Stability against breakup of charges (+4, +1, −2, −3) of masses (5, 5, 1.5, 1)

Four point charges move in continuous three-dimensional space, with H = Σ pᵢ²/2mᵢ + Σᵢ<ⱼ qᵢqⱼ/rᵢⱼ and ħ = 1. Particles 1 to 4 have charges +4, +1, −2, −3 and masses 5, 5, 1.5, 1. E is the bottom of the spectrum, at zero total momentum. Labels such as 13 name groups of particles. Is there a bound state, and by how much?

All bounds are rounded outwards (lower ones down, upper ones up). Percentages come from the printed numbers and, except the first trial function's, are rounded down.

By the HVZ theorem the continuum starts at the lowest breakup into two fragments. A trial energy proves binding only against lower bounds on those. A fragment with no attraction counts as 0, and a pair with attraction −g/r and ν = 1/mᵢ + 1/mⱼ has −g²/(2ν). Triples are bounded below by a verified local energy (Barta) or by their pairs. Upper bounds come from Gaussians or from their own breakups. Rounded outwards:
13: g = 8, ν = 13/15, energy [−36.924, −36.923]
14: g = 12, ν = 1.2, energy −60
23: g = 2, ν = 13/15, energy [−2.308, −2.307]
24: g = 3, ν = 1.2, energy −3.75
123: [−36.970, −36.923], not shown to be below its pair 13
124: [−60.082, −60.000], not shown to be below its pair 14
134: [−66.626, −66.444], at least 10% below its pair 14
234: [−3.758, −3.750], not shown to be below its pair 24

The breakups are:
fragments | their charges | energy
134 + 2 | −1, +1 | [−66.626, −66.444]
14 + 23 | +1, −1 | [−62.308, −62.307]
124 + 3 | +2, −2 | [−60.082, −60.000]
13 + 24 | +2, −2 | [−40.674, −40.673]
123 + 4 | +3, −3 | [−36.970, −36.923]
234 + 1 | −4, +4 | [−3.758, −3.750]
12 + 34 | +5, −5 | 0
The lowest is 134 + 2. If the lowest breakup has oppositely charged fragments, their 1/r tail binds them. Here every breakup is of that type. So the system is bound whatever a trial function gives.

A first trial function is exp(−Σ aᵢⱼrᵢⱼ²), with a₁₃ = 2.8, a₁₄ = 27, a₂₃ = 0.56, a₂₄ = 0.24 and the rest zero. Its kinetic energy is (3/2)Σaν ≈ (3/2)(2.8 × 13/15 + 27 × 1.2 + 0.56 × 13/15 + 0.24 × 1.2) ≈ 53.4. Each ⟨1/r⟩ is √(8/(πΩ)), where Ω is the pair's resistance in a network of conductances aᵢⱼ: Ω₁₂ = 1.419, Ω₁₃ = 0.3370, Ω₁₄ = 0.03682, Ω₂₃ = 1.283, Ω₂₄ = 1.431, Ω₃₄ = 0.3697. The potential energy is 4 × 1.340 − 8 × 2.749 − 12 × 8.316 − 2 × 1.409 − 3 × 1.334 + 6 × 2.624 ≈ −107.5. The total, about −54.1, is 19% short of −66.626.

Sums of such Gaussians, with every aᵢⱼ locally optimized as a random search adds terms, under a growing cap on their widths, give in ball arithmetic the upper bounds U. Margins are relative, and rounded down.
Gaussians | U | margin below −66.626 | below −66.444 (no proof) | seconds
1 | −54.2 | −18.7% | −18.5% | 0.02
3 | −64.1 | −3.80% | −3.53% | 0.08
8 | −66.8 | 0.261% | 0.535% | 0.3
20 | −67.424 | 1.19% | 1.47% | 0.7
60 | −67.582 | 1.43% | 1.71% | 2.1
200 | −67.599 | 1.46% | 1.73% | 11

U first passes −66.626 with eight Gaussians. The system is bound, by at least 0.973. A separate splitting of H into triples gives E ≥ −69.01, so the binding energy is at most 2.57.

In the last trial state (⟨1/r⟩ is rounded so as to raise the energy, and ⟨r⟩ is uncertified):
pairs | qᵢqⱼ | ⟨1/r⟩ | ⟨r⟩ | ⟨r⟩ of the pair alone
12 | +4 | 1.9145 | 0.686 | –
13 | −8 | 6.0614 | 0.277 | 0.163
14 | −12 | 9.0352 | 0.172 | 0.150
23 | −2 | 2.0258 | 0.694 | 0.650
24 | −3 | 1.9397 | 0.699 | 0.600
34 | +6 | 3.9880 | 0.343 | –